Casimir bounds for Mn₆Cr as a centred wheel with 6 spokes

Sites 1…6 are Mn²⁺ (s = 5/2); site 7 is Cr³⁺ (s = 3/2). H = Σ J Sᵢ·Sⱼ over 12 bonds (model values, cm⁻¹):
J = 20 on 1–7, 2–7, 3–7, 4–7, 5–7, 6–7
J = 10 on 1–2, 1–6, 2–3, 3–4, 4–5, 5–6
Bound E₀, the lowest of its 186,624 energies, by splitting H into solvable pieces.

Bounds are rounded outwards (lower ones down, upper ones up). Gaps, the slack and its shares come from the printed numbers.

If H is a sum of pieces, E₀ is at least the sum of their lowest eigenvalues. S(A) sums the spins on the sites A, so S(A)² = Σ s(s+1) + 2Σ Sᵢ·Sⱼ. Two such spins of sizes a and b, coupled to c (written a ⊗ b → c), have S(A)·S(B) = [c(c+1) − a(a+1) − b(b+1)]/2. Images are under the 12 symmetries generated by (2 6)(3 5) and (1 2 3 4 5 6).

Minimizing each bond, E₀ ≥ −6×10×(5/2)×(5/2 + 1) − 6×20×(3/2)×(5/2 + 1) = −1155. That would need S₇·S(1…6) = −6×5.25 = −31.5, below its minimum −24.

A star is a site with some of its neighbours. A linear program shares the couplings among stars:
  15 S₇·S(1…6) ≥ −15×(3/2)×(15 + 1) = −360
  5 S₁·S(2,6,7) ≥ −5×(5/2)×(13/2 + 1) = −93.75; likewise S₂·S(1,3,7), S₃·S(2,4,7), S₄·S(3,5,7), S₅·S(4,6,7) and S₆·S(1,5,7)
Pairs in several pieces get their full J: 2×5 = 10 on 1–2; 15 + 5 = 20 on 1–7 (and pairs equivalent by symmetry). So E₀ ≥ −360 − 6×93.75 = −922.5. No weights do better: ⟨Sᵢ·Sⱼ⟩ = −7.375 on 1–2, 1–6, 2–3, 3–4, 4–5, 5–6; −4 on 1–7, 2–7, 3–7, 4–7, 5–7, 6–7 obeys all such inequalities at this energy. But it makes S(1,2,7)² = 21.25 + 2×(−7.375 − 2×4) = −9.5, below its minimum 0.75.

Adding triangles:
  5 S(1,2,7)² ≥ 5×(1/2)×(3/2) = 3.75; likewise S(1,6,7)², S(2,3,7)², S(3,4,7)², S(4,5,7)² and S(5,6,7)²
Pairs in several pieces get their full J: 2×10 = 20 on 1–7 (and pairs equivalent by symmetry). Subtract the squares' s(s+1) terms, 60×8.75 + 30×3.75 = 637.5. So E₀ ≥ 6×3.75 − 637.5 = −615. Bicliques such as S(1,3)·S(2,7) gain nothing.

S(A)², S(B)² and S(A)·S(B) commute, so mixed pieces are solvable too, bonded or not:
  16 S₇·S(1…6) + 2.75 S(1…6)² is least at 3/2 ⊗ 4 → 5/2: 16×(−7.5) + 2.75×20 = −65
  −2.75 S₁·S(3,4,5,7) + 1.125 S(3,4,5,7)² is least at 5/2 ⊗ 3 → 11/2: −2.75×7.5 + 1.125×12 = −7.125 [6 images]
  −2.25 S₁·S₃ ≥ −2.25×(5/2)×(5/2) = −14.0625; likewise S₁·S₅, S₂·S₄, S₂·S₆, S₃·S₅ and S₄·S₆
Pairs in several pieces get their full J: 5.5 + 2×2.25 = 10 on 1–2; 5.5 + 2.25 − 2.25 − 2×2.75 = 0 on 1–3; 5.5 − 2×2.75 = 0 on 1–4; 16 + 3×2.25 − 2.75 = 20 on 1–7 (and pairs equivalent by symmetry). Subtract the squares' s(s+1) terms, 6.75×3.75 + 36.75×8.75 = 346.875. So E₀ ≥ −65 − 6×7.125 − 6×14.0625 − 346.875 = −539.

Any state's mean energy bounds E₀ from above. A collinear state with 2, 4, 6 down frustrates 1–7, 3–7, 5–7 and gives −3×75 − 6×62.5 + 3×75 = −375. In a coupled state Sᵢ acts as gᵢS(A) (projection theorem), with g = 1 at first. Joining A to B adds the energy K times the product S(A)·S(B), where K = Σ J gᵢgⱼ over the bonds between them:
  Align S(1,3,5) to 15/2: g = 1/3.
  Align S(2,4,6) to 15/2: g = 1/3.
  S(1,3,5) with S(2,4,6), 15/2 ⊗ 15/2 → 4: product (20 − 63.75 − 63.75)/2 = −53.75, K = 6×10×(1/3)×(1/3) = 20/3, energy −1075/3; g scales by 1/2 and 1/2.
  S(1…6) with S₇, 4 ⊗ 3/2 → 5/2: product (8.75 − 20 − 3.75)/2 = −7.5, K = 6×20×(1/6) = 20, energy −150.
So E₀ ≤ −1075/3 − 150 = −1525/3, with S = 5/2.

method | certified E₀ | relative gap to −520.27
12 bonds | ≥ −1155.00 | 122%
+ 81 stars | ≥ −922.50 | 77%
+ 6 triangles | ≥ −615.00 | 18%
+ 6 bicliques | ≥ −615.00 | 18%
13 pieces as above | ≥ −539.00 | 3.6%
best mixed pieces found (0.1 s) | ≥ −538.64 | 3.5%
SDP, ⟨O†O⟩ ≥ 0 for O linear in the spins (4 moments, <0.1 s) | ≥ −637.51 | 23%
SDP, O quadratic (34 moments, 0.1 s) | ≥ −522.32 | 0.39%
collinear | ≤ −375.00 | 28%
coupled | ≤ −508.33 | 2.3%
matrix-product state (80 multiplets kept, S = 5/2, 2 s) | ≤ −520.27 | 0

Uncertified ⟨Sᵢ·Sⱼ⟩, averaged over images, in the matrix-product state (coupled state in brackets): −6.17 (−5.97) on 1–2, −1.25 (−1.25) on 1–7. The last split's slack, −520.27 + 539 = 18.73, divides among its pieces by how far their means in that state (from unrounded correlations) exceed their minima:
piece | mean | minimum | share with images
−2.75 S₁·S(3,4,5,7) + 1.125 S(3,4,5,7)² | −4.71 | −7.125 | 77%
−2.25 S₁·S₃ | −13.36 | −14.0625 | 23%
16 S₇·S(1…6) + 2.75 S(1…6)² | −65 | −65 | 0%